A lower bound from overlapping impurity models for a C₁₂H₁₂ hydrocarbon with one square in the Hubbard model

The molecule is C₁₂H₁₂, with the SMILES C=CC=CC(=C)C=CC1=CC=C1. Its 12 carbons, numbered in that order, have one π orbital each, and the 12 bonds are 1–2–3–4–5–6, 7–8–9–10–11–12, 5–7 and 9–12. The Hamiltonian is H = −t Σ hᵢⱼ + U Σ nᵢ↑nᵢ↓, where hᵢⱼ = Σσ (c†ᵢσ cⱼσ + h.c.) hops along a bond. Here t = 1 and U = 2, so energies are in units of t.

We bound E₀, the lowest energy of this finite lattice model with 12 π electrons, by writing H as small impurity models plus free electrons.

Bounds are rounded outwards (lower ones down, upper ones up). Gaps and their percentages come from the printed numbers.

The Hückel levels are ±2.212, ±1.946, ±1.482, ±0.950, ±0.467 and 0 (twice), so 12 free electrons leave an open shell, with two in the two orbitals at 0. The best determinant found, which breaks spin symmetry with |n↑ − n↓| up to 0.66, gives −8.777 and a Lanczos vector of spin 0 over 853,776 determinants gives E₀ ≤ −9.496. The difference, 0.719, serves as the correlation energy.

Let P be the spin-summed density matrix of free electrons at a temperature τ. For τ = 0.5, the best of seven tried for single atoms, the chemical potential is 0.00 and the occupations, each rounded from its full value, are 1.98, 1.96, 1.90, 1.74, 1.44, 1.00 (×2), 0.56, 0.26, 0.10, 0.04 and 0.02. In P, atom i is tied to just one other orbital, its bath fᵢ ∝ Σ Pᵢⱼcⱼ over j ≠ i. Since 2n↑n↓ = (n − 1)² + (n − 1), we take from H, for each atom, the two-orbital piece (nᵢ − 1)² − vΣσ(c†ᵢσfᵢσ + h.c.), with fᵢ normalized. What remains has no interaction, and the lowest energies of all the parts add up to a lower bound, although the fᵢ overlap. A piece's lowest energy is 0.5 − √(0.25 + 4v²). Below, fᵢ is row i of 100P, rounded and without its smallest entries, for the first of the equivalent atoms; v is tuned; and the slack is the piece's mean in the symmetry-averaged trial state less its bound.

atoms | fᵢ ∝ | v | energy ≥ | slack
1 | 65c₂ − 12c₄ + 3c₆ | 0.36 | −0.3766 | 0.044
2 | 65c₁ + 53c₃ − 7c₅ | 0.56 | −0.7266 | 0.050
3 | 58c₄ + 53c₂ − 10c₆ − 8c₇ | 0.48 | −0.5825 | 0.075
4 | 58c₃ + 48c₅ − 12c₁ − 8c₈ | 0.4 | −0.4434 | 0.075
5 | 58c₆ + 48c₄ + 48c₇ − 7c₂ − 7c₉ + 3c₁₁ | 0.7 | −0.9867 | 0.072
6 | 58c₅ − 10c₃ − 10c₈ + 3c₁ | 0.25 | −0.2072 | 0.088
7 | 58c₈ + 48c₅ − 8c₃ − 7c₁₀ − 7c₁₂ | 0.41 | −0.4605 | 0.115
8 | 58c₇ + 52c₉ − 16c₁₁ − 10c₆ − 8c₄ | 0.61 | −0.8185 | 0.058
9 | 52c₈ + 42c₁₀ + 42c₁₂ − 7c₅ | 0.4 | −0.4434 | 0.131
10, 12 | 51c₁₁ + 42c₉ − 7c₇ | 0.25 | −0.2072 | 0.114
11 | 51c₁₀ + 51c₁₂ − 16c₈ + 3c₅ | 0.37 | −0.3931 | 0.108

The 12 pieces add up to at least −5.8529. H's one-body matrix less theirs has eigenvalues e = ±1.268, ±0.782, ±0.365, ±0.072, ±0.002 and 0 (twice), and the remainder is Σ e(n − 1) over those orbitals. With 12 electrons Σ e(n − 1) is at least −4.979, so E₀ ≥ −4.979 − 5.8529 = −10.8319. The 12 pieces' slacks add up to 1.044, which is 78% of the 1.3359 between this and the upper bound.

With P unrounded, τ sets how far the baths reach. A piece can also be a bond with its baths (orthogonalized to it and each other), any one-body terms and tuned shares of U. Each bound is found and verified in about 0.2 s for atoms and 0.6 s for bonds, and gaps are shares of the correlation energy.

τ | neighbours' share of Σ Pᵢⱼ², i ≠ j | E₀ ≥ from 12 atoms | gap | E₀ ≥ from 12 bonds | gap
0.1 | 89% | −11.117 | 225% | −10.150 | 91%
0.2 | 91% | −10.988 | 208% | −10.119 | 87%
0.3 | 94% | −10.867 | 191% | −10.068 | 80%
0.5 | 97% | −10.820 | 184% | −9.955 | 64%
0.7 | 99% | −10.896 | 195% | −9.898 | 56%
1 | 99.5% | −11.021 | 212% | −9.895 | 55%
2 | >99.9% | −11.176 | 234% | −9.958 | 64%

At τ = 1, the 14 connected triples with their baths (up to six orbitals, 25 s) give E₀ ≥ −9.676, a gap of 25%. Without baths, the bounds and gaps are −14.115 (642%) for atoms, −12.611 (433%) for bonds, −11.079 (220%) for triples and −10.064 (79%) for connected sets of four. At best, −9.676 ≤ E₀ ≤ −9.496. At other U, the best of those temperatures give:

U | best determinant | E₀ ≤ | τ | E₀ ≥ from atoms | gap | τ | E₀ ≥ from bonds | gap
0.5 | −12.716 | −12.772 | 0.1 | −13.115 | 613% | 0.1 | −12.926 | 275%
1 | −11.339 | −11.558 | 0.2 | −12.259 | 320% | 0.7 | −11.830 | 124%
4 | −5.470 | −6.646 | 1 | −8.514 | 159% | 1 | −7.088 | 38%
8 | −2.930 | −3.909 | 2 | −5.468 | 159% | 2 | −4.220 | 32%